Quantum bond vibrations in a C₁₆H₁₂⁺ skeleton with one five-membered ring, one six-membered ring and one seven-membered ring

In a Su–Schrieffer–Heeger model without Coulomb terms, 15 π electrons in all, each of spin ½, move on 16 carbon atoms, bonded along 1–2–3–4–5–6–7–8–3, 1–16–15–14–4, 5–9–10–11–12–13–9. The one-electron matrix h has −t on each of the 18 bonds, and each t is the coordinate of its own untruncated oscillator, with the potential (t − 1)²/κ and the quantum ω. In units of an unstrained bond's hopping, κ = 1 and ω = 0.1. Enclose the ground energy E, counted from the free oscillators' zero-point energy.

Bounds are rounded outwards (lower ones down, upper ones up), and both terms of a bond's energy are rounded so as to lower it. The tables' gaps come from the printed numbers.

At t = 1, det(x + h) = (x − 1)(x + 1)(x² + x − 1)(x¹² − x¹¹ − 15x¹⁰ + 14x⁹ + 83x⁸ − 71x⁷ − 209x⁶ + 158x⁵ + 234x⁴ − 140x³ − 93x² + 25x + 9). The occupied Hückel levels are −2.411, −2.059, −1.682, −1.441, −1.160, −1.000, −0.618, −0.437, the last singly, which give −21.179. A Lewis structure that doubles 1–2, 3–8, 4–14, 5–9, 6–7, 10–11, 12–13, at t = 2, gives E ≤ −7·3 = −21.

At any geometry the electrons' energy is at least −tr|X| − μ, with X = h − μ, and tr|X| ≤ tr(A + XA⁻¹X)/2 for every matrix A > 0. That is quadratic in the t's, so H lies above a set of softened harmonic oscillators. For μ = 0 and a diagonal A, each atom adds −A/2. A bond gains −ct², with c the mean of 1/A on its two atoms, and its ground energy is −c/(1 − κc) + (ω/2)(√(1 − κc) − 1).
A = 2.5, as in McClelland's bound, gives E ≥ −16·1.25 − 18(0.6667 + 0.0113) = −32.204. Better, take A = 2.4 on the twelve atoms with two bonds and 2.8 on the four atoms with three bonds:
nine bonds of type 2–2: c = 5/12, 1 − κc = 7/12, energy −0.7143 − 0.0119
six bonds of type 2–3: c = 65/168, 1 − κc = 103/168, energy −0.6311 − 0.0109
three bonds of type 3–3: c = 5/14, 1 − κc = 9/14, energy −0.5556 − 0.01
So E ≥ −(12·2.4 + 4·2.8)/2 − 9·0.7262 − 6·0.642 − 3·0.5656 = −32.0846.

From above, relaxing the bonds to t = 1 + κp, with p the bond order, moves the levels to −3.74, −3.26, −2.75, −2.30, −1.85, −1.60, −1.25, −0.53, at an elastic cost of 6.457. From the unrounded levels, that determinant gives E ≤ −27.592, and mixing in states with one phonon and one electron–hole pair gives E ≤ −27.676 (40 ms). The tables give upper minus lower bound relative to the upper bound's gain over Hückel, here 6.497. The choice A = |X|, with μ at the Fermi level, makes the inequality exact at one geometry, but here μ lies on the half-filled level, so |X| is singular. The first two rows are worked above, and the last bound is a separate certificate with a full matrix A.
A | E ≥ | gap
a number | −32.204 | 70%
by number of bonds | −32.0846 | 68%
optimized (0.2 s) | −28.245 | 8.8%

The optimized A leaves frequencies of 0.09 to 0.79 times ω. Against the determinant it loses 0.653, 42% of that in the potential's minimum and 58% in zero-point energy, while the phonon admixture gains 0.084. Uncertified:
bonds | relaxed t | mean t in the lower bound
1–2 | 1.68 | 1.68
1–16 | 1.62 | 1.61
2–3 | 1.55 | 1.54
3–4 | 1.51 | 1.50
3–8 | 1.53 | 1.53
4–5 | 1.44 | 1.46
4–14 | 1.59 | 1.58
5–6 | 1.58 | 1.62
5–9 | 1.54 | 1.46
6–7 | 1.64 | 1.61
7–8 | 1.69 | 1.70
9–10, 9–13 | 1.44 | 1.48
10–11, 12–13 | 1.82 | 1.71
11–12 | 1.39 | 1.48
14–15 | 1.65 | 1.65
15–16 | 1.64 | 1.63

one change | range of relaxed t | E ≥, optimized A | E ≤ | gap
ω = 0.03 | as above | −27.974 | −27.619 | 5.5%
ω = 0.3 | as above | −28.956 | −27.815 | 17%
ω = 0.5 | as above | −29.597 | −27.930 | 25%
ω = 1 | as above | −31.035 | −28.157 | 41%
κ = 0.1 | 1.05 to 1.08 | −21.939 | −21.829 | 17%
κ = 0.2 | 1.09 to 1.15 | −22.653 | −22.479 | 13%
κ = 0.3 | 1.14 to 1.23 | −23.358 | −23.128 | 12%
κ = 1.2 | 1.44 to 1.99 | −29.646 | −28.978 | 8.6%
κ = 1.5 | 1.52 to 2.27 | −31.756 | −30.935 | 8.4%